Heat-bath dynamics of sequences of 4 letters with forbidden neighbours

Each site of an infinite chain holds one of a, b, c, d. There may be no string ad, bb, cc, da or dd. A configuration's weight has a factor 3 for each c. At rate 1 each site is redrawn given all the others. Bound the generator's gap Δ in equilibrium.

All bounds are rounded outwards (lower ones down, upper ones up). The percentage width comes from the printed bounds, as does the percentage after “at least”, which is rounded down.

Minus the generator is H = Σhᵢ, with projectors hᵢ = 1 − (conditional average over site i). In each context, with a dot for that site, the odds of a:b:c:d are
1:1:3:0 in a·a
1:0:3:0 in a·b b·a
1:1:0:0 in a·c c·a
0:1:3:0 in a·d d·a d·d
1:0:3:1 in b·b
1:0:0:1 in b·c c·b
1:1:0:1 in c·c
Elsewhere its value is forced.
The moves connect all fillings of 3 or more sites, so only constants are invariant.

Path coupling gives Δ ≥ κ if a one-site difference between two copies always heals faster, by κ, than it spreads. The same update rule extends to forbidden configurations, so the copies may pass through those. The difference heals at rate 1, and spreads at the total variation by which it shifts a neighbour's law. When the site beyond is a, b, c, d, that is:
difference | either side | worst total
a/b | 1/5, 1/5, 1/2, 1/4 | 1
a/c | 3/5, 3/4, 1/3, 3/4 | 3/2
a/d | 1/5, 1/4, 1/2, 0 | 1
b/c | 3/4, 3/5, 1/3, 1 | 2
b/d | 1/4, 2/5, 1, 1/4 | 2
c/d | 3/4, 1, 2/3, 3/4 | 2
So κ = 1 − 2 = −1, which fails.

On 2 free sites (in parentheses) between fixed ones, the slowest blocks of H are
a(ab,ac,bc,cb)d (and 1 more with this spectrum): [[6,−3,0,−3], [−1,3,−2,0], [0,−2,2,0], [−1,0,0,1]]/4, characteristic polynomial x(x − 1)(16x² − 32x + 5), eigenvalues 0, (4 − √11)/4, 1, (4 + √11)/4
b(aa,ac,ca,cd,dc)b: [[6,−3,−3,0,0], [−1,3,0,0,−2], [−1,0,3,−2,0], [0,0,−2,2,0], [0,−2,0,0,2]]/4, characteristic polynomial x(8x² − 10x + 1)(8x² − 22x + 13), eigenvalues 0, (5 − √17)/8, (11 − √17)/8, (5 + √17)/8, (11 + √17)/8
c(aa,ab,ba,bd,db)c: [[2,−1,−1,0,0], [−1,2,0,0,−1], [−1,0,2,−1,0], [0,0,−1,1,0], [0,−1,0,0,1]]/2, characteristic polynomial x(4x² − 6x + 1)(4x² − 10x + 5), eigenvalues 0, (3 − √5)/4, (5 − √5)/4, (3 + √5)/4, (5 + √5)/4

The transfer matrix on a, b, c, d is [[1,1,3,0], [1,0,3,1], [1,1,0,1], [0,1,3,0]]. From x⁴ − x³ − 11x² − 5x + 6 = 0 its top eigenvalue is 3.982, with left vector (1, 0.9496, 2.033, 0.7489) and right (1, 0.9496, 0.6776, 0.7489). Unrounded, these give P(aa) = 0.0654, P(ab) = 0.0621, P(ac) = 0.133, P(ba) = 0.0621, P(bc) = 0.126, P(bd) = 0.0465, P(ca) = 0.133, P(cb) = 0.126, P(cd) = 0.0995, P(db) = 0.0465, P(dc) = 0.0995, which add up to 1 before rounding.

Upper bounds. A test function Σₓe^(ikx)uₓ gives Δ ≤ f/S, its Dirichlet form over its variance, per site. Below, [w] is 1 where the string w occurs and 0 elsewhere. For u = [c] at k = π, f sums probability × rate × |change|² over one direction of each move that contributes: a(c→a)a 0.0493 × 1/5 × 1; a(c→a)b 0.0468 × 1/4 × 1; a(c→b)a 0.0493 × 1/5 × 1; a(c→b)d 0.0369 × 1/4 × 1; b(c→a)a 0.0468 × 1/4 × 1; b(c→a)b 0.0444 × 1/5 × 1; b(d→c)b 0.0148 × 3/5 × 1; d(c→b)a 0.0369 × 1/4 × 1; d(c→b)d 0.0276 × 1/4 × 1. S is the Fourier sum of the covariances at all distances, and both come from unrounded values. The best few distinct bounds from each length of string, with k the best multiple of π/2 or π/3 for each u:
u | mean | covariance at distance 0, 1, … | k | S | f | Δ ≤
[c] | 0.359 | 0.230, −0.129, 0.0749 | π | 0.846 | 0.0862 | 0.102
[a] − [c] | −0.0983 | 0.609, −0.210, 0.142 | π | 1.70 | 0.329 | 0.194
[b] − [c] | −0.124 | 0.578, −0.268, 0.135 | π | 1.722 | 0.2737 | 0.159
[c] − [d] | 0.213 | 0.460, −0.244, 0.145 | π | 1.64 | 0.193 | 0.118
[bc] | 0.126 | 0.110, −0.0159, 0.00794 | π | 0.176 | 0.0914 | 0.520
[cd] | 0.0995 | 0.0896, −0.00991, 0.00892 | π | 0.153 | 0.0772 | 0.505
Optimizing u on 2, 3, 4, 5 sites (7, 20, 56, 158 parameters, 0.1 s) gives Δ ≤ 0.0951, 0.0788, 0.0773, 0.0769 at k = π.

Lower bounds. Let εₘ be the least nonzero level of m consecutive terms with the worst fixed boundary. Terms more than 1 apart commute, so their products are ≥ 0, and ‖h‖ ≤ 1. Squaring the block and adding its translates, as Knabe did, then gives Δ ≥ (mεₘ − 1)/(m − 1), which no length below makes positive. More flexibly, a semidefinite program makes Σᵢⱼhᵢhⱼ/(m − |i − j|) − γΣhᵢ/m + Y⊗1 − 1⊗Y ≥ 0 on the block, where Y acts on the excited states of m − 1 terms, within each class of strings that they connect. Over all translates Y cancels and only distant products are missing, so H² ≥ γH and Δ ≥ γ.
m | largest matrix | εₘ ≥ | that boundary | unknowns in Y | γ | seconds
2 | 7 | 0.1096 | b…b | 18 | fails (≈ −0.49) | 0.04
3 | 21 | 0.0814 | b…d | 207 | fails (≈ −0.017) | 0.1
4 | 57 | 0.0807 | d…d | 1847 | 0.0678 | 3
5 | 163 | 0.0990 | b…d | – | not run | 0.2

What mattered at m = 4. Each version of that inequality is limited by a worst block state (uncertified), whose products at distance 0, 1, … add up to about the best γ, in units of its energy. With Y = 0 it has 14, 36, 36, 14% of its energy on successive terms, whereas Y forces equal shares.
version | % of its energy in the leading contexts | products by distance | γ
Y = 0 | a·b: 17, b·a: 17, a·d: 12, d·a: 12, the rest: 42 | 1.000, −1.298, 0.121, ≈0 | none
no products beyond distance 1 | a·a: 25, a·b: 17, b·a: 17, b·b: 15, the rest: 26 | 1.000, −1.164 | none
full | a·a: 21.9, b·b: 20.9, a·b: 14.5, b·a: 14.5, the rest: 28.2 | 1.0000, −1.0138, 0.0777, 0.0039 | 0.0678

So 0.0678 ≤ Δ ≤ 0.0769, a width of 12% of the upper bound. The level ε₅ exceeds Δ by at least 28%.